Orientation of ¹²⁷I⁷⁹Br in 8 kV/cm

Treat ¹²⁷I⁷⁹Br as a rigid linear rotor with B = 1.667 GHz. A static field of 8 kV/cm acts on its dipole of 0.76 D (B3LYP/def2-TZVPPD). The coupling is 0.5034 GHz per D·kV/cm. In units of B, rounded, with constants dropped and nuclear spin ignored,

H = J² − 1.84 cos θ,

where θ is the angle between axis and field. The angular momentum J has projection M = 0 on the field. Bound the lowest energy E in this sector, and its ⟨cos θ⟩. All claims are about this model, not about experiment.

Bounds, including derived ones and the tabulated min U and max U, are rounded outwards (lower ones down, upper ones up). Slacks come from the printed numbers.

Put c = cos θ and write the state's θ dependence as f(c). Then H takes f to −(1 − c²)f″ + 2cf′ + (−1.84c)f. Dropping the derivatives gives E ≥ −1.84, from c = 1. The field-free state f = 1 has ⟨c⟩ = 0 and ⟨c²⟩ = 1/3, so E ≤ 0.0000.

For f = exp(∫W dc) the local energy is

U = −1.84c + 2cW − (1 − c²)(W′ + W²),

and Barta's inequalities put E between its least and greatest values on [−1, 1]. The least is concave in W, so finding a good polynomial W is a convex problem.

W = 0.7 gives U = −0.49 − 0.44c + 0.49c², with minimum −0.589 at c = 0.45.

W = 0.7906 − 0.1237c gives U ≈ −0.50135 − 0.06321c + 0.23865c² − 0.19559c³ + 0.0153c⁴, with minima −0.5061 at c = 0.17 and −0.5062 at c = 1.

W = 0.8203 − 0.1872c + 0.0465c² gives U ≈ −0.485692 + 0.01472c − 4×10⁻⁵ c² − 0.103711c³ + 0.109169c⁴ − 0.01741c⁵ + 0.002162c⁶, with minima −0.48763 at c = −0.19 and −0.48763 at c = 0.75.

In the table, Ritz's upper bound uses a polynomial f of one degree more than W. Degree 25 gives E ≤ −0.48202683, which is 0.482 below the field-free state's energy. Slack is the distance from min U up to that bound, relative to 0.482. The moments are those of the dual optimum, an uncertified distribution on the lowest points of U.

degree of W | min U | slack | max U | Ritz | ⟨c⟩ | ⟨c²⟩ | time
0 | −0.59 | 22% | 0.44 | −0.458 | 0.507 | 0.257 | 30 ms
1 | −0.507 | 5.2% | 0.02 | −0.48176 | 0.473 | 0.386 | 50 ms
2 | −0.4877 | 1.2% | −0.26 | −0.48202595 | 0.464 | 0.406 | 70 ms
3 | −0.4837 | 0.35% | −0.390 | −0.48202682 | 0.461 | 0.411 | 100 ms
5 | −0.48214 | 0.023% | −0.471 | −0.48202683 | 0.459 | 0.413 | 200 ms
7 | −0.4820339 | 0.0015% | −0.48115 | −0.48202683 | 0.459 | 0.414 | 200 ms

The state of degree 25 has ⟨c⟩ = 0.459 and ⟨c²⟩ = 0.414. Altogether −0.4820339 ≤ E ≤ −0.48202683, or about −0.8035 GHz for ¹²⁷I⁷⁹Br. Ritz's bound is at least as close as Barta's in every row. The constant W = 1.84/2 would make U flat, and the bound exact, if the cos²θ coupling were W² ≈ 0.846 in place of 0.

E is concave in the coupling x = 1.84 of cos θ, with slope −⟨cos θ⟩. Lower bounds on either side (each from its own W), with the Ritz bound at x (rounded up), therefore enclose the slope. W of degree 0 gives E ≥ −0.16 at x = 0.84 and E ≥ −1.15 at 2.84, so (−0.16 + 0.48)/1 ≤ ⟨cos θ⟩ ≤ (−0.48 + 1.15)/1, or 0.32 ≤ ⟨cos θ⟩ ≤ 0.67. W of degree 1 gives E ≥ −0.12 at x = 0.84 and E ≥ −1.04 at 2.84, so (−0.12 + 0.48)/1 ≤ ⟨cos θ⟩ ≤ (−0.48 + 1.04)/1, or 0.36 ≤ ⟨cos θ⟩ ≤ 0.56. W of degree 7 gives E ≥ −0.47745 at x = 1.83 and E ≥ −0.486634 at 1.85, so (−0.47745 + 0.482026)/0.01 ≤ ⟨cos θ⟩ ≤ (−0.482026 + 0.486634)/0.01, or 0.4576 ≤ ⟨cos θ⟩ ≤ 0.4608. The mean dipole of ¹²⁷I⁷⁹Br along the field is between 0.3477 and 0.3503 D.

Gaps and ratios use the printed bounds unless stated. Intermediate decimals and uncertified values are each rounded from full precision. The final lower bound is the table's at degree 7.